Interstitial ordering on the sodalite net, with V₁, W₁ and W₂

The infinite sodalite net has sites (2,1,0), (1,2,0), (2,0,1), (0,2,1), (1,0,2), (0,1,2), repeated with periods (2,2,2), (2,−2,2) and (−2,2,2), with metric R² = x² + y² + z². Each site has an occupation n = 0 or 1, and H = Σ V nᵢnⱼ + Σ W nᵢnⱼnₖ, counting each pair once, with couplings labelled by symmetry class. The particles model guest atoms in the tetrahedral holes of a bcc metal, ignoring any lower symmetry of the host. W₁ acts on every image of the right triangle (2,−1,0), (2,1,0), (2,0,1) (2 per site). W₂ acts on every image of the triangle (2,1,0), (1,2,0), (2,0,1) (4 per site).

class | R² | example | pairs per site
1 | 2 | (2,1,0) to (1,2,0) | 2

Bound the least energy per site E₀ at each filling θ from 0 to 1, for (V₁, W₁, W₂) = (6, 2, −1), (12, −3, 2), (8, −3, −2), (12, 3, 2) and (4, 1, 1).

With spatial averages θ = ⟨n⟩, P = ⟨nᵢnⱼ⟩ and T = ⟨nᵢnⱼnₖ⟩, the energy per site is E = 2V₁P₁ + 2W₁T₁ + 4W₂T₂. An inequality that holds in every state of a small cluster can be averaged over all the cluster's symmetry images. That makes it a linear constraint on these moments in any configuration, periodic or not. Below, a, b, c, … are the values on a cluster's sites, in order, and brackets give the classes of their pairs. Coexisting domains of two structures attain the chord between their points (θ, E). Kanamori's method proves a chord to be E₀ by writing E minus the chord as a sum of nonnegative terms.

For (6, 2, −1), E = 12P₁ + 4T₁ − 4T₂. A search of periodic cells suggests these structures, with moments (θ, P₁, T₁, T₂):
I: the empty lattice; (0, 0, 0, 0); E = 0
II: particles only at (1,2,0), (3,2,0), (2,0,1), (0,1,2), (0,3,2), (2,0,3), with periods (4,0,0), (0,4,0), (0,0,4) (12-site cell); (1/2, 0, 0, 0); E = 0
III: vacancies only at (1,2,0), (2,0,1), (0,1,2), with periods (4,0,0), (0,4,0), (0,0,4) (12-site cell); (3/4, 1/2, 1/4, 3/8); E = 11/2
IV: the full lattice; (1, 1, 1, 1); E = 12

On the tetrahedron a (2,0,−1), b (2,1,0), c (1,2,0), d (2,0,1) [bc in class 1; abc, bcd in T₂; abd in T₁], L₁ = ⟨abd(1−c) + bc(1−a)(1−d)⟩ = P₁ + T₁ − 2T₂ ≥ 0.
Chord I–II is exact, as E = 2L₁ + 10P₁ + 2T₁ ≥ 0.
On (2,1,0), (1,2,0) [in class 1], L₂ = ⟨(1−a)(1−b)⟩ = 1 − 2θ + P₁ ≥ 0.
On the square a (2,0,−1), b (2,−1,0), c (2,1,0), d (2,0,1), add these lines, whose means follow the arrows:
  −(a + b + c + d) → −4θ
  abc + abd + acd + bcd → 4T₁
Over 2⁴ states the least sum is −2, so L₃ = 1 − 2θ + 2T₁ ≥ 0.
Chord II–III is exact, as E − (22θ − 11) = 2L₁ + 10L₂ + L₃ ≥ 0.
On (2,−1,0), (2,1,0), (2,0,1) [ac, bc in class 1; abc in T₁], L₄ = ⟨c(1−a)(1−b)⟩ = θ − 2P₁ + T₁ ≥ 0.
Chord III–IV is exact, as E − (26θ − 14) = 2L₁ + 14L₂ + 2L₄ ≥ 0.

So at chemical potential μ the ground state has θ = 1/2 for 0 < μ < 22 and θ = 3/4 for 22 < μ < 26. A linear program at fixed θ also bounds E₀, starting from the range that the one-site moment leaves each term alone (Fréchet's inequalities). The table gives its bound at the θ of II and III as larger clusters are admitted, and the worst gap there, relative to the 3 by which II beats a random arrangement with the same θ, which has E = 3.

θ | 1/2 | 3/4 | gap
each term alone (Fréchet) | −2 | 4 | 67%
plus L on ≤ 3 sites | −2 | 4 | 67%
plus L on ≤ 4 sites | 0 | 11/2 | 0

For (12, −3, 2), E = 24P₁ − 6T₁ + 8T₂. The candidates are:
I: θ = 0, E = 0
II: θ = 1/2, E = 0
V: vacancies only where y ≡ 1 mod 2 (6-site cell); (2/3, 1/3, 1/3, 0); E = 6
IV: θ = 1, E = 26

On the sites of L₄, ⟨ac(1−b) + bc(1−a)⟩ = 2P₁ − 2T₁, so L₅ = P₁ − T₁ ≥ 0.
Chord I–II is exact, as E = 6L₅ + 18P₁ + 8T₂ ≥ 0.
Chord II–V is exact, as E − (36θ − 18) = 18L₂ + 6L₅ + 8T₂ ≥ 0.
On (2,1,0), (1,2,0), (2,0,1) [ab, ac in class 1; abc in T₂], L₆ = ⟨a(1−b)(1−c)⟩ = θ − 2P₁ + T₂ ≥ 0.
Chord V–IV is exact, as E − (60θ − 34) = 34L₂ + 6L₅ + 8L₆ ≥ 0.
So θ = 1/2 for 0 < μ < 36 and θ = 2/3 for 36 < μ < 60. At θ = 1/2 the linear program's bound, with Fréchet's inequalities always kept, drops from 0 to −3 without L₅. No other single L matters there.

For (8, −3, −2), E = 16P₁ − 6T₁ − 8T₂. The candidates are:
I: θ = 0, E = 0
II: θ = 1/2, E = 0
IV: θ = 1, E = 2

Chord I–II is exact, as E = 4L₁ + 10L₅ + 2P₁ ≥ 0.
Chord II–IV is exact, as E − (4θ − 2) = 4L₁ + 2L₂ + 10L₅ ≥ 0.
So θ = 1/2 for 0 < μ < 4. At θ = 1/2 the linear program's bound drops from 0 to −4 without L₁ and −5 without L₅. No other single L matters there.

For (12, 3, 2), E = 24P₁ + 6T₁ + 8T₂. The candidates are:
I: θ = 0, E = 0
II: θ = 1/2, E = 0
VI: vacancies only at (0,1,−2), (0,3,−2), (2,0,−1), (−2,1,0), (1,2,0), (3,2,0), (−2,3,0), (2,0,1), (0,1,2), (0,3,2), with periods (0,4,0), (4,0,4), (4,0,−4) (24-site cell); (7/12, 1/6, 1/12, 0); E = 9/2
VII: vacancies only where 3x + z ≡ 1, 7 mod 8 (12-site cell); (2/3, 1/3, 1/6, 1/12); E = 29/3
VIII: vacancies only at (2,0,−1), (−2,1,0), (1,2,0), (0,−2,1), (3,0,2), (0,1,2), with periods (4,4,0), (4,0,4), (0,4,4) (24-site cell); (3/4, 1/2, 1/4, 5/16); E = 16
IX: vacancies only at (0,2,−1), (3,2,0), (3,0,2), (0,1,2), with periods (2,2,2), (4,0,−4), (0,4,−4) (18-site cell); (7/9, 5/9, 1/3, 13/36); E = 164/9
X: vacancies only at (0,1,2), with periods (2,2,2), (2,−2,2), (−2,2,2) (6-site cell); (5/6, 2/3, 1/2, 1/2); E = 23
IV: θ = 1, E = 38

Chord I–II is exact, as E = 24P₁ + 6T₁ + 8T₂ ≥ 0.
Chord II–VI is exact, as E − (54θ − 27) = 24L₂ + 3L₃ + 8T₂ ≥ 0.
On a (2,0,−1), b (2,1,0), c (1,2,0), d (3,2,0), e (2,0,1), add:
  b → θ
  −(ab + bc + bd + be) → −4P₁
  abe + bcd → 2T₁
  abc + abd + bce + bde → 4T₂
Over 2⁵ states the least sum is 0, so L₇ = θ − 4P₁ + 2T₁ + 4T₂ ≥ 0.
On a (1,0,−2), b (0,1,−2), c (2,0,−1), d (0,2,−1), e (1,−2,0), f (2,−1,0), g (−2,1,0), k (2,1,0), l (−1,2,0), m (1,2,0), o (0,−2,1), p (−2,0,1), r (2,0,1), s (0,2,1), t (0,−1,2), u (−1,0,2), v (1,0,2), w (0,1,2), add:
  −(a + b + c + d + e + f + g + k + l + m + o + p + r + s + t + u + v + w) → −18θ
  ab + eo + gp − (kr + ms + vw) → 0, in class 1
  ckr + dms + fkr + lms + tvw + uvw → 6T₁
  acf + bdl + cef + ckm + dgl + dkm + frv + kmr + kms + krv + lsw + msw + otu + ptu + rtv + rvw + suw + svw → 18T₂
Over 2¹⁸ states the least sum is −10, so L₈ = 5 − 9θ + 3T₁ + 9T₂ ≥ 0.
Chord VI–VII is not proved: E − (62θ − 667/21) = (200/7)L₂ + (9/7)L₃ + (8/7)L₇ + (8/21)L₈ ≥ 0 falls 2/21 short, at moments (13/21, 5/21, 5/42, 1/42) for which no structure was found.
On the sites of L₇, add:
  3b → 3θ
  −2(ab + bc + bd + be) → −8P₁
  abe + bcd → 2T₁
  abc + abd + bce + bde → 4T₂
Over 2⁵ states the least sum is 0, so L₉ = 3θ − 8P₁ + 2T₁ + 4T₂ ≥ 0.
Chord VII–VIII is exact, as E − (76θ − 41) = 40L₂ + L₃ + 2L₉ ≥ 0.
Chord VIII–IX is exact, as E − (80θ − 44) = 44L₂ + 2L₄ + 2L₉ ≥ 0.
Chord IX–X is not proved: E − (86θ − 244/5) = (244/5)L₂ + (22/5)L₄ + (24/5)L₆ + (4/5)L₉ ≥ 0 falls 2/15 short, at moments (4/5, 3/5, 2/5, 2/5) for which no structure was found.
Chord X–IV is exact, as E − (90θ − 52) = 52L₂ + 6L₄ + 8L₆ ≥ 0.
So θ = 1/2 for 0 < μ < 54 and θ = 3/4 for 76 < μ < 80. This leaves out the structures next to an unproved chord.

For (4, 1, 1), E = 8P₁ + 2T₁ + 4T₂. The candidates are:
I: θ = 0, E = 0
II: θ = 1/2, E = 0
VI: θ = 7/12, E = 3/2
V: θ = 2/3, E = 10/3
IX: θ = 7/9, E = 59/9
X: θ = 5/6, E = 25/3
IV: θ = 1, E = 14

Chord I–II is exact, as E = 8P₁ + 2T₁ + 4T₂ ≥ 0.
Chord II–VI is exact, as E − (18θ − 9) = 8L₂ + L₃ + 4T₂ ≥ 0.
Chord VI–V is not proved: E − (22θ − 239/21) = (72/7)L₂ + (1/7)L₃ + (4/7)L₇ + (4/21)L₈ ≥ 0 falls 1/21 short, at moments (13/21, 5/21, 5/42, 1/42) for which no structure was found.
Chord V–IX is exact, as E − (29θ − 16) = 16L₂ + L₉ ≥ 0.
Chord IX–X is not proved: E − (32θ − 92/5) = (92/5)L₂ + (6/5)L₄ + (12/5)L₆ + (2/5)L₉ ≥ 0 falls 1/15 short, at moments (4/5, 3/5, 2/5, 2/5) for which no structure was found.
Chord X–IV is exact, as E − (34θ − 20) = 20L₂ + 2L₄ + 4L₆ ≥ 0.
So θ = 1/2 for 0 < μ < 18. This leaves out the structures next to an unproved chord.

The searches whose results were kept took 2 s.